Quantum bond vibrations in a C₁₇H₁₃ skeleton with one five-membered ring, one six-membered ring and one seven-membered ring

In a Su–Schrieffer–Heeger model without Coulomb terms, 17 π electrons in all, each of spin ½, move on 17 carbon atoms, bonded along 1–2–3–4–5–6–7–8–9–10–11–12–2, 6–11, 7–13–14–15–16–17–13. The one-electron matrix h has −t on each of the 19 bonds, and each t is the coordinate of its own untruncated oscillator, with the potential (t − 1)²/κ and the quantum ω. In units of an unstrained bond's hopping, κ = 0.8 and ω = 0.1. Enclose the ground energy E, counted from the free oscillators' zero-point energy.

Bounds are rounded outwards (lower ones down, upper ones up), and both terms of a bond's energy are rounded so as to lower it. The tables' gaps come from the printed numbers.

At t = 1, det(x + h) = (x² + x − 1)(x¹⁵ − x¹⁴ − 17x¹³ + 16x¹² + 112x¹¹ − 98x¹⁰ − 364x⁹ + 290x⁸ + 614x⁷ − 428x⁶ − 517x⁵ + 291x⁴ + 186x³ − 71x² − 15x + 2). The occupied Hückel levels are −2.420, −2.093, −1.784, −1.478, −1.226, −1.053, −0.618, −0.482, −0.100, the last singly, which give −22.408. A Lewis structure that doubles 2–12, 3–4, 5–6, 7–13, 8–9, 10–11, 14–15, 16–17, at t = 1.8, gives E ≤ −8·2.8 = −22.4.

At any geometry the electrons' energy is at least −tr|X|, with X = h − μ, and tr|X| ≤ tr(A + XA⁻¹X)/2 for every matrix A > 0. That is quadratic in the t's, so H lies above a set of softened harmonic oscillators. For μ = 0 and a diagonal A, each atom adds −A/2. A bond gains −ct², with c the mean of 1/A on its two atoms, and its ground energy is −c/(1 − κc) + (ω/2)(√(1 − κc) − 1).
A = 2.3, as in McClelland's bound, gives E ≥ −17·1.15 − 19(0.6667 + 0.0097) = −32.4016. Better, take A = 1.7 on the one atom with one bond, 2.2 on the eleven atoms with two bonds and 2.6 on the five atoms with three bonds:
one bond of type 1–3: c = 215/442, 1 − κc = 135/221, energy −0.7963 − 0.011
seven bonds of type 2–2: c = 5/11, 1 − κc = 7/11, energy −0.7143 − 0.0102
eight bonds of type 2–3: c = 60/143, 1 − κc = 95/143, energy −0.6316 − 0.0093
three bonds of type 3–3: c = 5/13, 1 − κc = 9/13, energy −0.5556 − 0.0084
So E ≥ −(1·1.7 + 11·2.2 + 5·2.6)/2 − 1·0.8073 − 7·0.7245 − 8·0.6409 − 3·0.564 = −32.148.

From above, relaxing the bonds to t = 1 + κp, with p the bond order, moves the levels to −3.49, −3.08, −2.64, −2.22, −1.80, −1.57, −0.99, −0.73, −0.21, at an elastic cost of 5.447. From the unrounded levels, that determinant gives E ≤ −27.821, and mixing in states with one phonon and one electron–hole pair gives E ≤ −27.894 (40 ms). The tables give upper minus lower bound relative to the upper bound's gain over Hückel, here 5.486. The choice A = |X|, with μ at the Fermi level, makes the inequality exact at one geometry, but here μ lies on the half-filled level, so |X| is singular. The first two rows are worked above, and the last bound is a separate certificate with a full matrix A.
A | E ≥ | gap
a number | −32.4016 | 82%
by number of bonds | −32.148 | 78%
optimized (0.2 s) | −28.370 | 8.7%

The optimized A leaves frequencies of 0.14 to 0.83 times ω. Against the determinant it loses 0.549, 35% of that in the potential's minimum and 65% in zero-point energy, while the phonon admixture gains 0.073. Uncertified:
bonds | relaxed t | mean t in the lower bound
1–2 | 1.59 | 1.58
2–3 | 1.33 | 1.34
2–12, 6–7 | 1.38 | 1.38
3–4 | 1.61 | 1.59
4–5 | 1.44 | 1.45
5–6 | 1.52 | 1.51
6–11 | 1.34 | 1.35
7–8 | 1.52 | 1.52
7–13 | 1.33 | 1.33
8–9 | 1.48 | 1.48
9–10 | 1.57 | 1.57
10–11 | 1.42 | 1.42
11–12 | 1.52 | 1.50
13–14, 13–17 | 1.45 | 1.45
14–15, 16–17 | 1.56 | 1.55
15–16 | 1.47 | 1.46

one change | range of relaxed t | E ≥, optimized A | E ≤ | gap
ω = 0.03 | as above | −28.112 | −27.844 | 4.9%
ω = 0.3 | as above | −29.030 | −28.017 | 18%
ω = 0.5 | as above | −29.619 | −28.119 | 26%
ω = 1 | as above | −30.938 | −28.320 | 44%
κ = 0.1 | 1.04 to 1.07 | −23.193 | −23.094 | 14%
κ = 0.2 | 1.09 to 1.14 | −23.941 | −23.780 | 12%
κ = 0.3 | 1.13 to 1.22 | −24.682 | −24.465 | 11%
κ = 1.2 | 1.46 to 1.96 | −31.336 | −30.650 | 8.3%
κ = 1.5 | 1.51 to 2.26 | −33.593 | −32.732 | 8.3%